Is there a gap in a dipole-conserving chain of thin-torus type?

Each site of an infinite chain has the states |0⟩, |1⟩, and H = Σhᵢ, where hᵢ acts on 4 consecutive sites as P₁ + P₂, with orthogonal projectors on
P₁: 3|0110⟩ − |1001⟩
P₂: the span of |0111⟩, |1110⟩, |1111⟩
Bound Δ, the infimum of the positive spectrum over all finite defects and domain walls between zero-energy states.

All bounds are rounded outwards (lower ones down, upper ones up). The percentage after “at least” comes from the printed bounds, and is rounded down.

The moves conserve the count N(1). Up to period 3, the repeating patterns on which no term acts are 0 and 01.

Upper bounds. H maps a finite defect in such patterns only to other shapes and positions of it, and any positive level among these is at least Δ (z is the Bloch phase per step, tried at ±1). A search of hundreds of defects for low levels gave these examples:
- …000 111 000… cannot move. On it H = 2.
- …000 11 000… and …000 1001 000… form a closed class, which stays in place. On it 10H = [[9,−3], [−3,1]]. Here there is 1 zero mode, and the next level is 1.
- …0101 10 0101… only hops, in steps of 2. On it 10H = 10 − 3z − 3z⁻¹. At z = 1 this is 2/5.

On 5 sites, h₁+h₂ splits the strings on which it acts into connected classes:
00110 01001 (and 3 more with this spectrum): [[9,−3], [−3,1]]/10, eigenvalues 0, 1
00111 (and 3 more with this spectrum): 1
01110 (and 3 more with this spectrum): 2

On 7 sites, h₁+h₂+h₃+h₄ has these classes:
0000110 0001001 (and 5 more with this spectrum): [[9,−3], [−3,1]]/10, eigenvalues 0, 1
0000111 (and 7 more with this spectrum): 1
0001110 (and 16 more with this spectrum): 2
0010110 0011001 0100101 (and 7 more with this spectrum): [[9,−3,0], [−3,10,−3], [0,−3,1]]/10, eigenvalues 0, 7/10, 13/10
0011011 0100111 (and 3 more with this spectrum): [[9,−3], [−3,11]]/10, characteristic polynomial 10x² − 20x + 9, eigenvalues (10 − √10)/10, (10 + √10)/10
0011110 (and 7 more with this spectrum): 3
0110001 1000110 1001001: [[9,0,−3], [0,9,−3], [−3,−3,2]]/10, eigenvalues 0, 9/10, 11/10
0110110 0111001 1001110: [[18,−3,−3], [−3,21,0], [−3,0,21]]/10, eigenvalues 3/2, 21/10, 12/5
0110111 1001111 (and 1 more with this spectrum): [[19,−3], [−3,21]]/10, characteristic polynomial 10x² − 40x + 39, eigenvalues (20 − √10)/10, (20 + √10)/10
0111110 (and 3 more with this spectrum): 4

Lower bounds. Let εₘ be the least nonzero level of m consecutive terms with open ends. Terms more than 3 apart commute, so their products are ≥ 0, and ‖h‖ ≤ 1. Squaring the block and adding its translates, as Knabe did, then gives Δ ≥ (mεₘ − 3²)/(m − 3), which no length below makes positive. A semidefinite program also finds a γ for which H² − γH splits into positive m-term pieces and positive distant products, so Δ ≥ γ.
m | largest matrix | εₘ ≥ | in the class of | unknowns in the program | γ | seconds
4 | 3 | 0.6837 | 0011011 | 36 | 0.399999 | 0.3
5 | 6 | 0.5641 | 01101011 | – | not run | 0.06
6 | 6 | 0.5641 | 001101011 | – | not run | 0.1
7 | 10 | 0.5070 | 0110101011 | – | not run | 0.1
8 | 10 | 0.5070 | 00110101011 | – | not run | 0.3
9 | 20 | 0.4754 | 011010101011 | – | not run | 0.8

A short certificate, checked exactly, is M = (1/2){h₁,h₂} + (1/2){h₂,h₃} + (1/2){h₁,h₃} + (1/2){h₂,h₄} + {h₁,h₄} + ΣᵢΣ_P aᵢ(P) Pᵢ ≥ 0, where h = ΣP:
projector | a₁, a₂, a₃, a₄ | 1 − Σa
P₁ | 3/20, 3/20, 3/20, 3/20 | 2/5
P₂ | 1/2, −1/2, −1/2, 11/10 | 2/5
The anticommutators have total weight 1 at each distance up to 3, as in H², and farther terms commute and have products ≥ 0. So the translates of M add up to at most H² − (2/5)H, and Δ ≥ 2/5. On the tightest classes of connected states on which a term acts, M is
0000110 0001001 (and 5 more with this spectrum): [[27,−9], [−9,3]]/200, eigenvalues 0, 3/20
0000111 (and 3 more with this spectrum): 11/10
0001110 (and 5 more with this spectrum): 3/5
0010110 0011001 0100101 (and 7 more with this spectrum): [[27,−36,9], [−36,48,−12], [9,−12,3]]/200, eigenvalues 0 (×2), 39/100
0011011 0100111 (and 1 more with this spectrum): [[27,−39], [−39,243]]/200, characteristic polynomial 500x² − 675x + 63, eigenvalues 0.101, 1.25
0011100 (and 3 more with this spectrum): 0
0011110 (and 3 more with this spectrum): 21/10
0110001 1000110 1001001: [[27,18,−15], [18,27,−15], [−15,−15,10]]/200, eigenvalues 0, 9/200, 11/40
0110110 0111001 1001110: [[378,−153,−153], [−153,263,18], [−153,18,183]]/200, eigenvalues 0.372, 1.06, 2.69
0110111 1001111: [[607,−159], [−159,183]]/200, eigenvalues 13/20, 33/10
0111000 (and 5 more with this spectrum): 1
1101100 1110010 (and 1 more with this spectrum): [[27,−39], [−39,123]]/200, characteristic polynomial 200x² − 150x + 9, eigenvalues (15 − 3√17)/40, (15 + 3√17)/40
1110000 (and 3 more with this spectrum): 1/2
1110110 1111001: [[487,−159], [−159,263]]/200, characteristic polynomial 100x² − 375x + 257, eigenvalues (75 − √1513)/40, (75 + √1513)/40

The certificate meets the last defect's level, so Δ = 2/5 exactly. The level ε₉ exceeds Δ by at least 18%.